When does a Dirac level dive? Critical couplings of an exponential charge

In the continuum in three dimensions (ħ = c = 1, unit mass), the radial Dirac equations are G′ + κG/r = (1 + E − V)F and F′ − κF/r = (1 − E + V)G. Here V = −ζf, with f = (1 − (1 + 110r)e^(−220r))/r. For κ = −1, 1 and −2, bound the ζ at which the lowest level reaches the lower continuum, E = −1. Errors are relative to that ζ.

Bounds are rounded outwards (lower ones down, upper ones up). Errors come from the printed numbers.

At E = −1, eliminating F leaves the form ∫[(G′ + κG/r)²/(ζf) + (2 − ζf)G²] dr, which is positive until the level dives. Completing the square with any y(r) gives ζ ≥ inf L, where L = (2 + y′ − 2κy/r)/((1 + y²)f). Setting the form to zero for a trial G, with averages in G², gives ζ ≤ (1 + √(1 + PK))/P, with P = ⟨f⟩ and K = ⟨(G′/G + κ/r)²/f⟩. From a simple start, and with coefficients from convex optimization, each step adds the term that does best and can be rounded and proved in interval arithmetic, with near ties going to the shorter formula. A few of the others, picked by rank, are compared with it, using unrounded and uncertified optima. The tables give L at a few radii, the lower bound's error, and the time to round and prove it. Errors are measured from the middle of a validated node count's interval.

Take κ = −1.
1. With y = 1, L = (2 + 2/r)/(2f) ≥ 1.03, tightest at r ≈ 0.031.
2. Adding ln(1 + 200r) removes 84% of the error. That gain would be 94% as large with 1/(0.02 + r) and 49% with r/√(0.04 + r²). With y = 0.09 + 0.354 ln(1 + 200r), y′ + 2y/r = 0.18/r + 0.708 ln(1 + 200r)/r + 70.8/(1 + 200r) and L ≥ 1.191, tightest at r ≈ 0.021 and 0.28.
3. Adding r/√(0.0004 + r²) removes 52% of the error. That gain would be 90% as large with r/(0.0025 + r²) and 49% with r/(0.0001 + r²). The constant drops out. With y = 0.3 ln(1 + 200r) + 2r/(9√(0.0004 + r²)), y′ + 2y/r = 0.6 ln(1 + 200r)/r + 60/(1 + 200r) + 100(3 + 5000r²)/(9(1 + 2500r²)^(3/2)) and L ≥ 1.207, tightest at r ≈ 0.025 and 0.15.
4. Adding ln(1 + 20r) removes 69% of the error. That gain would be 95% as large with r/(0.01 + r) and 4.7% with r/(0.0025 + r²). With y = 0.05 ln(1 + 200r) + 0.57r/√(0.0004 + r²) + 0.379 ln(1 + 20r), y′ + 2y/r = 0.1 ln(1 + 200r)/r + 10/(1 + 200r) + 28.5(3 + 5000r²)/(1 + 2500r²)^(3/2) + 0.758(ln(1 + 20r)/r + 10/(1 + 20r)) and L ≥ 1.217, tightest at r ≈ 0.034 and 0.28.
A node count gives 1.22157 < ζ < 1.22158.
step | L(0.006) | L(0.021) | L(0.06) | L(0.18) | L(0.7) | error | time
1 | 1.81 | 1.06 | 1.06 | 1.18 | 1.70 | 16% | 8 ms
2 | 1.492 | 1.191 | 1.224 | 1.198 | 1.237 | 2.5% | 40 ms
3 | 1.376 | 1.209 | 1.213 | 1.208 | 1.306 | 1.2% | 0.1 s
4 | 1.2239 | 1.2209 | 1.2199 | 1.2199 | 1.2483 | 0.37% | 0.2 s
G = r e^(−20r) has P = 42020/2197 ≈ 19.1261 and K = ⟨20²/f⟩ ≈ 30.0538, so ζ ≤ 1.307 (7.0%). G = r^(3/2) e^(−12r^(1/3)) has P ≈ 13.2297 and K = ⟨(0.5/r − 4/r^(2/3))²/f⟩ ≈ 17.5627, so ζ ≤ 1.2303 (0.71%).

Take κ = 1.
1. With y = −1, L = (2 + 2/r)/(2f) ≥ 1.03, tightest at r ≈ 0.031.
2. Adding 1/√r removes 78% of the error. That gain would be 90% as large with 1/(0.005 + r). The constant drops out. With y = −0.196/√r, y′ − 2y/r = 0.49/r^(3/2) and L ≥ 1.245, tightest at r ≈ 0.018 and 0.16.
3. Adding e^(−200r) removes 34% of the error. That gain would be 80% as large with r e^(−50r). With y = −0.204/√r − 2.5e^(−200r), y′ − 2y/r = 0.51/r^(3/2) + (5/r + 500)e^(−200r) and L ≥ 1.265, tightest at r ≈ 0.010, 0.019 and 0.15.
A node count gives 1.3039 < ζ < 1.3040.
step | L(0.005) | L(0.017) | L(0.045) | L(0.13) | L(0.5) | error | time
1 | 2.08 | 1.09 | 1.05 | 1.13 | 1.50 | 21% | 8 ms
2 | 1.651 | 1.248 | 1.295 | 1.250 | 1.572 | 4.5% | 20 ms
3 | 1.332 | 1.270 | 1.298 | 1.268 | 1.589 | 3.0% | 60 ms
G = r² e^(−32r) has P ≈ 15.8948 and K = ⟨(3/r − 32)²/f⟩ ≈ 32.8336, so ζ ≤ 1.51 (16%). G = r² e^(−14r^(1/3)) has P ≈ 9.88488 and K = ⟨(3/r − 14/(3r^(2/3)))²/f⟩ ≈ 14.5631, so ζ ≤ 1.320 (1.2%).

Take κ = −2.
1. With y = 1, L = (2 + 4/r)/(2f) ≥ 2.03, tightest at r ≈ 0.034.
2. Adding r/(0.02 + r) removes 84% of the error. That gain would be 91% as large with ln(1 + 200r). The constant drops out. With y = 1.3r/(0.02 + r), y′ + 4y/r = 325(1 + 40r)/(1 + 50r)² and L ≥ 2.166, tightest at r ≈ 0.12.
3. Adding r e^(−10r) removes 36% of the error. That gain would be 95% as large with r/(0.01 + r²). With y = 1.44r/(0.02 + r) − 3.2r e^(−10r), y′ + 4y/r = 360(1 + 40r)/(1 + 50r)² + (32r − 16)e^(−10r) and L ≥ 2.175, tightest at r ≈ 0.025 and 0.079.
A node count gives 2.1912 < ζ < 2.1913.
step | L(0.01) | L(0.026) | L(0.062) | L(0.16) | L(0.5) | error | time
1 | 2.62 | 2.05 | 2.06 | 2.16 | 2.50 | 7.4% | 7 ms
2 | 2.241 | 2.177 | 2.185 | 2.171 | 2.360 | 1.2% | 20 ms
3 | 2.294 | 2.177 | 2.177 | 2.194 | 2.283 | 0.74% | 60 ms
G = r² e^(−41r) has P ≈ 20.2262 and K = ⟨41²/f⟩ ≈ 102.641, so ζ ≤ 2.31 (5.4%). G = r² e^(−15r^(1/3)) has P ≈ 12.0576 and K = ⟨(5/r^(2/3))²/f⟩ ≈ 54.0714, so ζ ≤ 2.203 (0.54%).

The local and trial bounds alone prove that κ = −1 dives before κ = 1, and prove that κ = 1 dives before κ = −2. With ζ = Z/137, they put the critical charge for κ = −1 between 166.7 and 168.6.